Bounds on the addition energy of a seven-site piece of the triangular lattice in the Hubbard model

The sites, with one orbital each, lie on a triangular grid:

 1   2
   3   4   5
         6   7

The 10 nearest-neighbour bonds are 1–2–…–7, 1–3, 2–4, 4–6 and 5–7. The Hamiltonian is H = −Σ tᵢⱼhᵢⱼ + U Σ nᵢ↑nᵢ↓, where hᵢⱼ = Σσ (c†ᵢσ cⱼσ + h.c.) hops along a bond. The hopping tᵢⱼ is 1.5 on 2–3 and 5–6, and 1 on the other bonds, with U = 6.

E(N) is the lowest energy of this finite lattice model with N electrons and any spin. We bound Δ = E(10) + E(8) − 2E(9).

Bounds are rounded outwards (lower ones down, upper ones up). Differences and percentages come from the printed numbers.

The one-electron levels are −3.312, −2.351, 0, 0.851, 1.500 (twice) and 1.812, so nine free electrons leave an open shell, with one in the two orbitals at 1.500.

energy | N = 8 | N = 9 | N = 10 | second difference
free electrons | −9.624 | −8.124 | −6.624 | 0.000
least interaction energy | 6 | 12 | 18 | 0
best determinant found (upper bounds) | 1.671 | 6.338 | 12.338 | 1.333
Lanczos vector (upper bounds) | 1.003 | 6.008 | 12.196 | 1.183

The Lanczos vectors have spins 0, 3/2 and 0. To prove Δ > 0, lower bounds on E(8) and E(10) must add up to more than 2×(6.008) = 12.016. For each N we minimize ⟨H⟩ over moments for which ⟨A†B⟩ is a positive semidefinite matrix and ⟨A†(Σnᵢ − N)⟩ = 0, averaging over the eight permutations of the sites that preserve H, and verify the dual solution in interval arithmetic. For N = 9 every multiplet has a member with total Sᶻ = ½, so that is fixed too. At odd N, operators that lead to an impossible sector are set to annihilate the state. Rung 0 draws A and B from 1, cᵢσ, nᵢ, nᵢ↑nᵢ↓, cᵢ↑cᵢ↓ and the spins Sᵢ, and each later rung adds a family, all together with adjoints, spin-rotated images and i ↔ j.

rung | added | most moments | seconds | E(8) ≥ | E(9) ≥ | E(10) ≥ | Δ ≥ | Δ ≤
0 | – | 91 | 0.2 | −3.093 | 3.876 | 11.376 | −3.733 | 5.447
1 | nᵢ↓cᵢ↑ on the 7 sites | 127 | 0.2 | −0.948 | 4.935 | 11.573 | −1.391 | 3.329
2 | Sᶻᵢcⱼ↑ + S⁻ᵢcⱼ↓ on the 10 bonds | 275 | 0.4 | 0.399 | 5.751 | 12.095 | 0.478 | 1.697
3 | Sᶻᵢcₖ↑ + S⁻ᵢcₖ↓ on the 6 pairs i, k two bonds apart | 407 | 0.7 | 0.434 | 5.792 | 12.130 | 0.548 | 1.615
4 | nᵢcⱼ↑ on the 10 bonds | 630 | 1.5 | 0.556 | 5.839 | 12.169 | 0.709 | 1.521
5 | Sᶻᵢ(nⱼ↓ − ½)cⱼ↑ + S⁻ᵢ(nⱼ↑ − ½)cⱼ↓ on the 10 bonds | 945 | 3.0 | 0.684 | 5.925 | 12.184 | 0.852 | 1.349
6 | c†ᵢσ cⱼσ′ and cᵢσ cⱼσ′ on the 10 bonds | 1066 | 3.3 | 0.706 | 5.932 | 12.185 | 0.875 | 1.335
7 | S⁺ᵢcⱼ↓ on the 10 bonds | 1375 | 6.2 | 0.708 | 5.935 | 12.185 | 0.877 | 1.329
8 | the spin-½ parts of c†cc, one factor per site, on the 12 connected triples | 2557 | 40 | 0.788 | 5.970 | 12.194 | 0.966 | 1.259

Rung 2 is the first to prove Δ > 0. By the last, nine electrons are favoured over both 8 and 10 for every chemical potential between 6.008 − 0.788 = 5.220 and 12.194 − 6.008 = 6.186. Rung 7 shows that the determinants' 1.333 is too high. The last brackets on the three energies are 0.215, 0.038 and 0.002 wide, which makes that on Δ 0.293 wide, or 25% of the trial states' |Δ|.

Rung 8 gives these bounds when it is told less about the sector.

rung 8 with | E(8) ≥ | E(9) ≥ | E(10) ≥ | Δ ≥ | Δ ≤
no condition on Sᶻ | 0.788 | 5.966 | 12.194 | 0.966 | 1.267
only ⟨Σnᵢ⟩ = N | 0.787 | 5.965 | 12.194 | 0.965 | 1.269

These are some of the last rung's uncertified moments, with the symmetry-averaged trial states' in brackets.

moment | N = 8 | N = 9 | N = 10
⟨n₁⟩ | 1.103 (1.048) | 1.276 (1.279) | 1.598 (1.598)
⟨n₂⟩ | 1.154 (1.176) | 1.299 (1.301) | 1.331 (1.331)
⟨n₄⟩ | 1.179 (1.199) | 1.250 (1.240) | 1.481 (1.482)
Σ⟨nᵢ↑nᵢ↓⟩ | 1.245 (1.242) | 2.089 (2.091) | 3.034 (3.034)

Around other electron numbers, rung 8 gives:

N | E(N) ≥ | E(N) ≤ | Δ ≥ | trial Δ | Δ ≤
5 | −8.308 | −8.303 | – | – | –
6 | −6.614 | −6.589 | 1.029 | 1.053 | 1.103
7 | −3.841 | −3.822 | 1.818 | 2.058 | 2.096
8 | 0.788 | 1.003 | 0.123 | 0.180 | 0.610
9 | 5.970 | 6.008 | 0.966 | 1.183 | 1.259
10 | 12.194 | 12.196 | 0.766 | 0.805 | 0.809
11 | 19.188 | 19.189 | 0.504 | 0.507 | 0.509
12 | 26.688 | 26.689 | – | – | –